A particle in a decomino

· · A ·
B C D E
F G H I
J · · ·

A to J are unit squares. Bound the lowest eigenvalue λ of the continuum −∇² in the lettered region, with ψ = 0 on its walls. Where is the coarse lower bound's slack?

Bounds are rounded outwards (lower ones down, upper ones up). Gaps come from the printed bounds.

Enlarging the region lowers λ, so the enclosing 4×4 box gives λ ≥ π²(1/16 + 1/16) ≥ 1.233. Rounding it into a disc of the same area 10 also lowers it (Faber–Krahn), so λ ≥ 2.4048²π/10 ≥ 1.816. Along a wall-to-wall chord of length ℓ, the kinetic energy is at least π²/ℓ² per unit probability. Summed over the axis-parallel chords through a point, 1/ℓ² is 1/16 + 1/9 = 25/144 in B, D, F and H; 1/16 + 1/4 = 5/16 in C, E, G and I; 1/9 + 1 = 10/9 in A and J. So λ ≥ 25π²/144 ≥ 1.713.

The inscribed 4×2 rectangle BCDEFGHI gives λ ≤ 5π²/16 ≤ 3.085. A better trial state mixes the normalized ground states of three rectangles, each extended by zero: u₁ on BCDEFGHI (4×2, level 3.085), u₂ on ADH (1×3, level 10.97) and u₃ on BFJ (1×3, level 10.97). Where they overlap, (∫uᵢuⱼ, ∫∇uᵢ·∇uⱼ) is (0.469, 0.805) for u₁u₂; (0.194, 0.334) for u₁u₃. These are rounded to the safe side, and ψ = 20u₁ + 2u₂ + u₃ has ∫ψ² ≥ 450.28 and ∫|∇ψ|² ≤ 1366.61, so λ ≤ 3.036.

Hersch's method gives each shared edge its own number p, and adds p∫ψ² over that edge to the energy on one side and −p∫ψ² on the other, which changes nothing in total. Each square then separates into intervals with these Robin coefficients at their ends (∞ at walls), and λ is at least the lowest square's level. The table gives each interval's two coefficients and its ground state, with rounded constants and coordinates measured within the square, and adds up the exact levels, each rounded down.

square | x ends: ground state | y ends: ground state | level ≥
A | (∞, ∞): sin(πx) | (−2.69, ∞): sinh(2.66(1−y)) | 9.869 − 7.097 = 2.772
B | (∞, −0.83): sin(0.702x) | (−0.1, ∞): sin(1.50(1−y)) | 0.492 + 2.263 = 2.755
C | (0.83, −0.34): sin(0.422x + 0.47) | (0.06, ∞): sin(1.61(1−y)) | 0.178 + 2.585 = 2.763
D | (0.34, 1.06): cos(1.08x − 0.30) | (0.16, 2.69): sin(1.26(1−y) + 0.44) | 1.167 + 1.585 = 2.752
E | (−1.06, ∞): sinh(0.427(1−x)) | (0.25, ∞): sin(1.72(1−y)) | −0.183 + 2.942 = 2.759
F | (∞, −0.54): sin(1.12x) | (2.69, 0.1): sin(1.22y + 0.43) | 1.259 + 1.500 = 2.759
G | (0.54, −0.04): cos(0.639x − 0.70) | (∞, −0.06): sin(1.53y) | 0.408 + 2.345 = 2.753
H | (0.04, 0.71): cos(0.786x − 0.051) | (∞, −0.16): sin(1.46y) | 0.617 + 2.136 = 2.753
I | (−0.71, ∞): sin(0.906(1−x)) | (∞, −0.25): sin(1.39y) | 0.821 + 1.941 = 2.762
J | (∞, ∞): sin(πx) | (∞, −2.69): sinh(2.66y) | 9.869 − 7.097 = 2.772

Hence λ ≥ 2.752, set by D. Subdividing tightens this. Each row below uses the optimal p on its grid for the lower bound, and Rayleigh–Ritz with piecewise biquadratic functions for the upper one. Graded parts grow as 1:3:5:… from both ends.

parts per side | numbers p | functions | lower | upper | gap/upper | time
1 | 12 | 25 | 2.757 | 2.906 | 5.1% | 7 ms
2 equal | 64 | 129 | 2.791 | 2.879 | 3.1% | 20 ms
4 equal | 288 | 577 | 2.828 | 2.871 | 1.5% | 40 ms
8 equal | 1216 | 2433 | 2.848 | 2.867 | 0.66% | 0.1 s
8 graded | 1216 | 2433 | 2.8566 | 2.8654 | 0.31% | 0.1 s
16 graded | 4992 | 9985 | 2.8625 | 2.8651 | 0.091% | 0.6 s

The certificate's 2.752 closes 89% of the gap between Faber–Krahn's 1.816 and the upper bound 2.8651.

With undivided squares, the best p makes all 10 levels equal, and their Lagrange multipliers act as probabilities. On the best trial state the 10 inequalities have a total slack of 2.8651 − 2.757 ≈ 0.11. The shares, uncertified, are:

square | multiplier | trial probability | slack
D | 26.9% | 25.3% | 61.9%
H | 17.7% | 19.2% | 0.2%
C | 18.6% | 18.9% | 7.4%
G | 17.6% | 18.0% | 2.8%
E | 5.2% | 5.1% | 4.1%
F | 4.9% | 4.5% | 15.6%
I | 4.3% | 4.4% | 0.4%
B | 3.4% | 3.8% | 0.1%
A | 1.2% | 0.7% | 5.7%
J | 0.2% | 0.1% | 1.8%